Density-matrix conditions for a C₈H₈ hydrocarbon with one pentagon in the extended Hubbard model

The molecule is C₈H₈, with the SMILES C=C1C=CC(=C)C1=C. Its eight carbons, numbered in that order, have one π orbital each, and the eight bonds are 1–2–3–4–5–6, 7–8, 2–7 and 5–7. The Hamiltonian is H = −t Σ hᵢⱼ + U Σ nᵢ↑nᵢ↓ + V Σ (nᵢ − 1)(nⱼ − 1), where hᵢⱼ = Σσ (c†ᵢσ cⱼσ + h.c.) hops along a bond. Here t = 1, U = 8 and V = 1.5 on the bonds, so energies are in units of t.

We bound E₀, the lowest energy of this finite lattice model with eight π electrons and any spin, by minimizing ⟨H⟩ under conditions that every two-electron density matrix obeys. The dual solutions are verified in interval arithmetic.

Bounds are rounded outwards (lower ones down, upper ones up, after a tiny safety margin that can shift even round values). Gaps, gains and their percentages come from the printed numbers.

The Hückel levels are −2.290, −1.247, −1, −0.362, 0.445, 0.583, 1.802 and 2.070, so eight free electrons close a shell below a gap of 0.807. The best determinant found, which breaks spin symmetry with |n↑ − n↓| up to 0.95, gives E₀ ≤ −2.114 and a Lanczos vector of spin 0 over 4900 determinants gives E₀ ≤ −3.041, a correlation energy of 0.927.

Averaged over spin rotations and the symmetry (1↔6, 2↔5, 3↔4), the one- and two-electron density matrices have 583 distinct entries, which fix ⟨H⟩ and are tied by ⟨Σnᵢ⟩ = 8 and ⟨c†c(Σnᵢ − 8)⟩ = 0. Condition D asks for ⟨A†A⟩ ≥ 0 for every combination A of products cc, which gives blocks of 36 singlet and 28 triplet pairs. Alone, it lets all 28 electron pairs take the ground state of two electrons with the one-body terms divided by 7, after the products of charges are expanded. That energy is at least −1.5362 for a singlet and −1.5162 for a triplet, so E₀ ≥ 12 + 28×(−1.5362) = −31.0136. This puts 4.31 electrons in one orbital.

Q does the same for c†c†, and G for c†c less a constant, with 64 charge and 64 spin operators. T1 and T2 ask for ⟨A†A + AA†⟩ ≥ 0 with A made of ccc or of c†cc, in which three-electron terms cancel; T2 has 512 spin-½ and 224 spin-3/2 operators. Symmetry splits the blocks further.

conditions | largest block | seconds | E₀ ≥ | gap/correlation energy
DQ | 21 | 0.4 | −12.001 | 967%
DG | 34 | 1.3 | −3.481 | 47%
DQG | 34 | 1.3 | −3.425 | 41%
DQG + T1 | 85 | 3.9 | −3.186 | 16%
DQG + T2 terms within a bond | 34 | 1.4 | −3.425 | 41%
DQG + T2 terms on any two atoms | 92 | 2.3 | −3.191 | 16%
DQG + T1 + T2 | 260 | 31 | −3.099 | 6.3%

The optima found violate the missing conditions by these lowest eigenvalues, for A with a unit vector of coefficients over distinct products of spin orbitals.

optimum | Q (singlet, triplet) | G (charge, spin) | T1 (spin ½, 3/2) | T2 (spin ½, 3/2)
D | −2.7, −2.7 | −11, −13 | −2.9, −2.9 | −13, −13
DQ | imposed | −1.5, −0.80 | −0.50, −0.34 | −1.5, −0.93
DG | −0.058, −0.016 | imposed | −0.13, −0.053 | −0.19, −0.090
DQG | imposed | imposed | −0.10, −0.044 | −0.14, −0.084
DQG + T1 | imposed | imposed | imposed | −0.026, −0.024

A most violated T2 operator at the DQG optimum has 1%, 55% and 44% of its weight on one, two and three atoms. Of the 0.326 that T1 and T2 gain together, T1 alone brings 73% and T2 within bonds 0%. Taking one block out of DQG lowers its unrounded bound by 8.575 for G's charge block, 0.311 for G's spin block, 0.054 for Q's singlets and 0.053 for D's singlets, and by under 0.001 for D's triplets or Q's triplets. Some of the uncertified optimal moments compare with the symmetry-averaged trial state's as follows.

moment | DQ | DQG | all five | trial state
⟨n₁⟩ | 1.000 | 0.999 | 0.999 | 1.000
⟨n₃⟩ | 1.000 | 1.001 | 1.000 | 1.001
⟨n₇⟩ | 1.000 | 1.000 | 1.001 | 1.000
⟨n₈⟩ | 1.000 | 0.999 | 1.000 | 1.000
⟨n₁↑n₁↓⟩ | 0.000 | 0.031 | 0.033 | 0.034
⟨n₂↑n₂↓⟩ | 0.000 | 0.062 | 0.064 | 0.062
⟨n₃↑n₃↓⟩ | 0.000 | 0.050 | 0.051 | 0.050
⟨n₇↑n₇↓⟩ | 0.000 | 0.062 | 0.064 | 0.062
⟨n₈↑n₈↓⟩ | 0.000 | 0.033 | 0.034 | 0.035
⟨h₁₂⟩ | 0.000 | 0.847 | 0.891 | 0.930
⟨h₂₃⟩ | 0.000 | 0.643 | 0.546 | 0.486
⟨h₂₇⟩ | 0.000 | 0.583 | 0.491 | 0.442
⟨h₃₄⟩ | 0.000 | 0.856 | 0.899 | 0.923
⟨h₇₈⟩ | 0.000 | 0.886 | 0.924 | 0.951
⟨S₁·S₂⟩ | 0.000 | −0.519 | −0.533 | −0.571
⟨S₂·S₃⟩ | 0.000 | −0.294 | −0.223 | −0.183
⟨S₂·S₇⟩ | 0.000 | −0.229 | −0.173 | −0.144
⟨S₃·S₄⟩ | 0.000 | −0.492 | −0.527 | −0.561
natural occupation 3 | 1.000 | 1.512 | 1.497 | 1.503
natural occupation 4 | 1.000 | 1.254 | 1.297 | 1.333
natural occupation 5 | 1.000 | 0.669 | 0.660 | 0.634
natural occupation 6 | 1.000 | 0.630 | 0.618 | 0.595

As the electron number N varies, the first three rungs give these lower bounds.

N | best determinant | trial spin | E₀ ≤ | DQ | DG | DQG | last gap/correlation energy
6 | −4.184 | 0 | −5.337 | −9.960 | −6.221 | −6.169 | 72%
7 | −3.444 | 1/2 | −4.589 | −11.055 | −5.699 | −5.624 | 90%
8 | −2.114 | 0 | −3.041 | −12.001 | −3.481 | −3.425 | 41%
9 | 4.495 | 1/2 | 3.381 | −3.102 | 1.203 | 2.317 | 96%
10 | 11.784 | 1 | 10.579 | 6.038 | 7.378 | 9.734 | 70%